The Neumann gap of a polyomino of 17 squares

· · A · · B ·
· · C D · E F
· G H I J K L
M N O P Q · ·

With ∂ψ/∂n = 0 on the boundary of these 17 unit squares, the continuum −∇² has λ₁ = 0. Bound λ₂. Refine the bounds with high-order elements.

Bounds are rounded outwards (lower ones down, upper ones up). Widths come from the printed bounds.

Let m be the mean of ψ on a square. Over adjacent pairs, Σ(m − m′)² ≤ ∫|∇ψ|², and the variance within the squares is at most ∫|∇ψ|²/π². Adding the variances between and within them gives 1/λ₂ ≤ 1/a + 1/π², where a is the gap of the squares' graph Laplacian.

Dropping CH, FL, GN, HO and JQ leaves a tree. Join every pair of squares by its path. By Cauchy–Schwarz, 17/a is at most the largest total length of the paths through one link.

link | smaller side | sizes | each side's summed distances to it | total length
IJ | BEFJKL | 6, 11 | 11, 21 | 6×11 + 11×11 + 6×21 = 313
JK | BEFKL | 5, 12 | 6, 32 | 5×12 + 12×6 + 5×32 = 292
IP | MNOPQ | 5, 12 | 7, 26 | 5×12 + 12×7 + 5×26 = 274
EK | BEF | 3, 14 | 2, 45 | 3×14 + 14×2 + 3×45 = 205
OP | MNO | 3, 14 | 3, 39 | 3×14 + 14×3 + 3×39 = 201
DI | ACD | 3, 14 | 3, 32 | 3×14 + 14×3 + 3×32 = 180
NO | MN | 2, 15 | 1, 53 | 2×15 + 15×1 + 2×53 = 151
CD | AC | 2, 15 | 1, 46 | 2×15 + 15×1 + 2×46 = 137
HI | GH | 2, 15 | 1, 35 | 2×15 + 15×1 + 2×35 = 115
MN | M | 1, 16 | 0, 68 | 16 + 68 = 84
AC | A | 1, 16 | 0, 61 | 16 + 61 = 77
BE | B | 1, 16 | 0, 60 | 16 + 60 = 76
EF | F | 1, 16 | 0, 60 | 16 + 60 = 76
GH | G | 1, 16 | 0, 50 | 16 + 50 = 66
KL | L | 1, 16 | 0, 49 | 16 + 49 = 65
PQ | Q | 1, 16 | 0, 44 | 16 + 44 = 60

So a ≥ 17/313 and λ₂ ≥ 0.0540. The full Laplacian has the diagonal (1, 1, 3, 2, 3, 2, 2, 4, 4, 3, 3, 2, 1, 3, 3, 3, 2). With 0.122 taken off it, the pivots are 0.878, 0.878, 1.74, 1.30, 1.74, 1.30, 1.88, 2.52, 2.29, 2.44, 1.64, −0.157, 0.878, 1.06, 0.816, 0.239, 0.457. Only L's is negative, so a > 0.122 and λ₂ ≥ 0.120. From above, try a bilinear ψ with these corner values:

  ·   · −10 −11   ·  22  22   ·
  ·   · −10  −9  −8  20  20  20
  · −12 −11  −8  −3  12  18  20
−15 −13 −11  −7  −1   6  16  19
−15 −14 −11  −7  −2   1   ·   ·

Summed from A to Q, ∫|∇ψ|² = (10 + 24 + 28 + 124 + 240 + 16 + 16 + 76 + 196 + 814 + 496 + 52 + 16 + 40 + 96 + 184 + 220)/6 = 1324/3, ∫ψ² = (3604 + 15888 + 3262 + 1822 + 11136 + 13696 + 4978 + 3118 + 910 + 832 + 6328 + 12016 + 7318 + 5422 + 2964 + 742 + 142)/36 = 47089/18 and ∫ψ = 7/4. Without its mean, ψ gives λ₂ ≤ 0.169. On triangles of diameter h, Crouzeix–Raviart elements with Liu's correction, and conforming linear ones, give these lower and upper bounds:

h | edges | lower | upper | width/upper | time
1 | 115 | 0.133 | 0.172 | 23% | 9 ms
1/2 | 434 | 0.144 | 0.160 | 10% | 20 ms
1/4 | 1684 | 0.1485 | 0.1546 | 3.9% | 40 ms
1/8 | 6632 | 0.1503 | 0.1527 | 1.6% | 0.3 s (also bounding λ₃ to λ₆)

The finest mesh also proves λ₃ ≥ ρ = 0.49. For a normalized trial state u of energy Λ < ρ and a field σ with div σ = −Λu and σ·n = 0 on the walls, let η² = ∫|σ − ∇u|². Lehmann–Goerisch gives 1/λ₂ ≤ 1/Λ + ρη²/(Λ²(ρ − Λ)).

degree | triangles | η² | lower | upper Λ | width/upper | time
2 | 68 | 0.0047 | 0.1482 | 0.15481 | 4.3% | 20 ms
3 | 236, graded | 5.94×10⁻⁵ | 0.151438 | 0.1515247 | 0.057% | 30 ms
4 | 404, graded | 1.6×10⁻⁶ | 0.1514808 | 0.15148321 | 0.0016% | 70 ms